Cutting a C₁₉H₉ cation with two pentagons and four hexagons into fragments: lower bounds in the Hubbard model

The neutral parent is C₁₉H₉, with the SMILES [CH]1C2=C3C4=C1C=CC1=C4C4=C3C(=CC=C4C=C1)C=C2. Its 19 carbons, numbered in that order, have one π orbital each, and the 24 bonds are 1–2–…–17, 18–19, 1–5, 2–19, 3–11, 4–9, 8–17, 10–15 and 12–18. The Hamiltonian is H = −t Σ hᵢⱼ + U Σ nᵢ↑nᵢ↓, where hᵢⱼ = Σσ (c†ᵢσ cⱼσ + h.c.) hops along a bond. Here t = 1 and U = 6, so energies are in units of t.

We bound E₀, the lowest energy of this finite lattice model with 18 π electrons, using interacting pieces of at most six atoms.

Bounds are rounded outwards (lower ones down, upper ones up), unless marked “about”. Gaps and percentages come from the printed numbers.

From above, the best determinant found, which breaks spin symmetry with |n↑ − n↓| up to 0.89, gives −8.601 and a matrix-product state of bond dimension 200 gives E₀ ≤ −10.867, with a hopping energy of −17.8. For a lower bound, put xᵢ = nᵢ − 1 and qᵢ = xᵢ²/2. Since Σxᵢ = −1, the on-site terms equal 6Σqᵢ − 3, and any multiple μ(Σxᵢ + 1) can be subtracted. If H is cut into pieces, E₀ is at least the sum of their lowest eigenvalues, each taken over all electron numbers N and spins S (Anderson's bound).

Start with the pentagons and hexagons. Each term is shared equally among those of the six pieces that contain it. Here μ = −1.8, which leaves a constant of −1.2. Like pieces share a row.

piece | how many | N, S | energy ≥
−(h₁₂ + h₁₅) − 0.5(h₂₃ + h₃₄ + h₄₅) + 6q₁ + 3(q₂ + q₅) + 2(q₃ + q₄) + 1.8x₁ + 0.9(x₂ + x₅) + 0.6(x₃ + x₄) | 1 | 4, 1 | −1.853
−0.5(h₂₃ + h₃,₁₁ + h₁₁,₁₂) − (h₂,₁₉ + h₁₂,₁₈ + h₁₈,₁₉) + 3(q₂ + q₁₂) + 2(q₃ + q₁₁) + 6(q₁₈ + q₁₉) + 0.9(x₂ + x₁₂) + 0.6(x₃ + x₁₁) + 1.8(x₁₈ + x₁₉) | 4 | 6, 0 | −2.497
−0.5(h₃₄ + h₃,₁₁ + h₄₉ + h₉,₁₀ + h₁₀,₁₁) + 2(q₃ + q₄ + q₉ + q₁₀ + q₁₁) + 0.6(x₃ + x₄ + x₉ + x₁₀ + x₁₁) | 1 | 4, 1 | −1.392

So E₀ ≥ −1.2 − 1.853 − 4×2.497 − 1.392 = −14.433. The pieces' ground states disagree: ⟨h₃,₁₁⟩ is 0.92 in {3, 4, 9, 10, 11} but 1.29 in {2, 3, 11, 12, 18, 19} (the symmetry-averaged trial state has 0.84), and ⟨q₃⟩ is 0.100 in {2, 3, 11, 12, 18, 19} but 0.150 in {3, 4, 9, 10, 11} (the trial state has 0.101). Moving a little of a term to the piece where it contributes the higher energy raises the sum.

The next table tunes the shares, then adds a free-electron piece that spans the whole graph (its minimum is −Σ|one-electron levels|), and then lets overlapping pieces trade terms Sᵢ·Sⱼ, xᵢxⱼ and longer hops that cancel in the sum. Each entry has its own tuned μ.

pieces | how many | atoms in each | equal | tuned | free piece | trades | gap/hopping energy | seconds
bonds | 24 | 2 | −27.61 | −27.48 | −21.73 | −21.73 | 61% | 3.2
stars (an atom and its neighbours) | 19 | 3–4 | −16.50 | −14.78 | −14.78 | −14.73 | 22% | 5.9
connected triples | 39 | 3 | −18.97 | −17.72 | −17.46 | −17.01 | 35% | 9.4
pentagons and hexagons | 6 | 5–6 | −14.43 | −14.13 | −14.13 | −14.08 | 18% | 14
connected sets of four | 74 | 4 | −18.30 | −14.45 | −14.45 | −14.14 | 18% | 69
bonds with all their neighbours | 24 | 4–6 | −16.01 | −13.78 | −13.78 | −13.26 | 13% | 81

For the bonds with all their neighbours, the three steps remove 43%, 0% and 10% of the equal shares' gap. Without the free piece, the tuned bonds do worse than simply dropping U, which gives about −26.61.

Here is a whole certificate on the pentagons and hexagons, with the shares from the column “tuned” rounded. Here μ = −1.7, which leaves a constant of −1.3. Copies are images under the twofold symmetry of H. A piece's slack is its mean in the symmetry-averaged trial state less its bound.

piece | copies | N, S | energy ≥ | slack
−(h₁₂ + h₁₅) − 0.5(h₂₃ + h₄₅) − 0.4h₃₄ + 6q₁ + 2.9(q₂ + q₅) + 1.5(q₃ + q₄) + 1.7x₁ + 0.7(x₂ + x₅) + 0.4(x₃ + x₄) | 1 | 5, 1/2 | −1.789 | 0.566
−0.5(h₂₃ + h₁₁,₁₂) − (h₂,₁₉ + h₁₂,₁₈ + h₁₈,₁₉) − 0.4h₃,₁₁ + 3.1q₂ + 1.9q₃ + 1.8q₁₁ + 3q₁₂ + 6(q₁₈ + q₁₉) + x₂ + 0.6x₃ + 0.5x₁₁ + 0.9x₁₂ + 1.7(x₁₈ + x₁₉) | 2 | 6, 0 | −2.386 | 0.557
−0.6(h₃₄ + h₃,₁₁ + h₄₉) − 0.7(h₉,₁₀ + h₁₀,₁₁) + 2.6(q₃ + q₄) + 2.7(q₉ + q₁₁) + 2.8q₁₀ + 0.7(x₃ + x₄ + x₉ + x₁₀ + x₁₁) | 1 | 5, 1/2 | −1.639 | 0.608
−0.5(h₈₉ + h₁₀,₁₅) − (h₈,₁₇ + h₁₅,₁₆ + h₁₆,₁₇) − 0.3h₉,₁₀ + 3(q₈ + q₁₅) + 1.5q₉ + 1.6q₁₀ + 6(q₁₆ + q₁₇) + 0.8x₈ + 0.5(x₉ + x₁₀) + 0.85x₁₅ + 1.7(x₁₆ + x₁₇) | 2 | 5, 1/2 | −2.354 | 0.526

So E₀ ≥ −1.3 − 1.789 − 2×2.386 − 1.639 − 2×2.354 = −14.208. The slacks of all copies add up to 3.340, which is this certificate's gap up to rounding, and 33% of that lies in the piece on {2, 3, 11, 12, 18, 19} and its image. The best entry in the table of all the cuts gives −13.26 ≤ E₀ ≤ −10.867.